Freezing one spin at a time: a lower bound for a seven-site cluster with 13 bonds in the Hubbard model

The seven sites have one orbital each, and the 13 bonds are 1–2–…–7, 1–3, 1–6, 2–6, 3–5, 3–6, 4–7 and 5–7. The Hamiltonian is H = −t Σ hᵢⱼ + U Σ nᵢ↑nᵢ↓, where hᵢⱼ = Σσ (c†ᵢσ cⱼσ + h.c.) hops along a bond. Here t = −1 and U = 2, so energies are in units of |t|.

We bound E₀, the lowest energy of this finite lattice model with four electrons, from below using only 7×7 matrices.

Bounds are rounded outwards (lower ones down, upper ones up, after a tiny safety margin that can shift even round values), unless marked “about”. Gaps and percentages come from the printed numbers.

The one-electron levels are −2, −1.691, −1, −0.770, 0, 1.583 and 3.878, so four free electrons close a shell below a gap of 0.691. Minimizing the one-body part and the interaction separately gives about −7.38. From above, the best determinant found, which breaks spin symmetry with |n↑ − n↓| up to 0.34, gives −6.0714 and a Lanczos vector of spin 0 over 441 determinants gives E₀ ≤ −6.3451, a correlation energy of 0.2737.

Every multiplet has a state with two electrons of each spin. Write H = H↑ + H↓, where H↑ has the up spins' one-body terms and half of the interaction. The down electrons don't move in H↑ (a Falicov–Kimball model), so its minimum is found by freezing them on two sites, raising those by 1, and filling the lowest two levels. H↓ has the same minimum. There are 21 patterns, in 10 symmetry classes, and all were bounded in interval arithmetic in <0.01 s. A bond is cut if just one of its ends holds a frozen electron.

frozen on | equivalent patterns | bonds cut | moving electrons there | energy ≥
{1, 2} | 1 | 4 | 0.12 | −3.5255
{1, 4} | 4 | 6 | 0.15 | −3.4525
{1, 5} | 2 | 7 | 0.16 | −3.3886
{4, 7} | 1 | 4 | 0.28 | −3.3055
{1, 3} | 4 | 6 | 0.26 | −3.2954
{4, 5} | 2 | 5 | 0.27 | −3.2769
{3, 4} | 2 | 6 | 0.35 | −3.1654
{4, 6} | 2 | 8 | 0.56 | −3.0581
{3, 5} | 2 | 7 | 0.46 | −3.0533
{3, 6} | 1 | 8 | 0.51 | −2.9904

With {1, 2} frozen, the filled levels are −2 and −1.525, and the next is −0.631. No pattern cuts fewer than its four bonds. Before rounding, the filled levels add up to the table's first energy, so E₀ ≥ 2×(−3.5255) = −7.0510. That closes 32% of the distance from −7.38 to the upper bound and leaves 258% of the correlation energy.

Nothing yet makes the frozen and the moving electrons share one density, as the two spins do at Sᶻ = 0 in any multiplet. Adding Σ wᵢ(nᵢ↑ − nᵢ↓) to H↑ and subtracting it from H↓ leaves H unchanged, and keeps the halves mirror images. A moving electron now pays wᵢ and a frozen one −wᵢ. The table gives mean densities per spin and site for the pattern above, each rounded on its own, and tuned values of w, with w₁ = 0.

equivalent sites | frozen | moving | trial state | w
1, 2 | 1 | 0.06 | 0.15 | 0
3, 6 | 0 | 0.43 | 0.40 | 0.29
4, 7 | 0 | 0.26 | 0.29 | 0.14
5 | 0 | 0.49 | 0.33 | 0.19

lowest patterns now | bonds cut | filled levels' sum ≥ | Σw over the pattern | energy ≥
{3, 6} | 8 | −2.6342 | 0.58 | −3.2142
{1, 3} | 6 | −2.9241 | 0.29 | −3.2141
{4, 5} | 5 | −2.8793 | 0.33 | −3.2093
{3, 4} | 6 | −2.7786 | 0.43 | −3.2086
{1, 5} | 7 | −3.0184 | 0.19 | −3.2084
{1, 4} | 6 | −3.0459 | 0.14 | −3.1859

So E₀ ≥ 2×(−3.2142) = −6.4284, and the gap shrinks by 88%, to 30% of the correlation energy. For other U and electron numbers N the same steps give:

U | N | a lowest pattern at w = 0 | bonds cut | E₀ ≥ | with tuned w | E₀ ≤ (determinant)
−4 | 4 | {3, 6} | 8 | −12.420 | −11.971 | −11.268
0.5 | 4 | {1, 2} | 4 | −7.279 | −7.077 | −7.038
4 | 4 | {1, 2} | 4 | −6.876 | −6.123 | −5.499
8 | 4 | {1, 2} | 4 | −6.715 | −5.972 | −5.461
16 | 4 | {1, 2} | 4 | −6.604 | −5.918 | −5.461
2 | 2 | {1} | 3 | −4.001 | −3.752 | −3.691
2 | 6 | {4, 5, 7} | 4 | −8.149 | −7.719 | −7.027
2 | 8 | {3, 4, 6, 7} | 8 | −7.302 | −6.801 | −6.246
2 | 10 | {1, 2, 4, 5, 6} | 8 | −4.062 | −3.984 | −3.768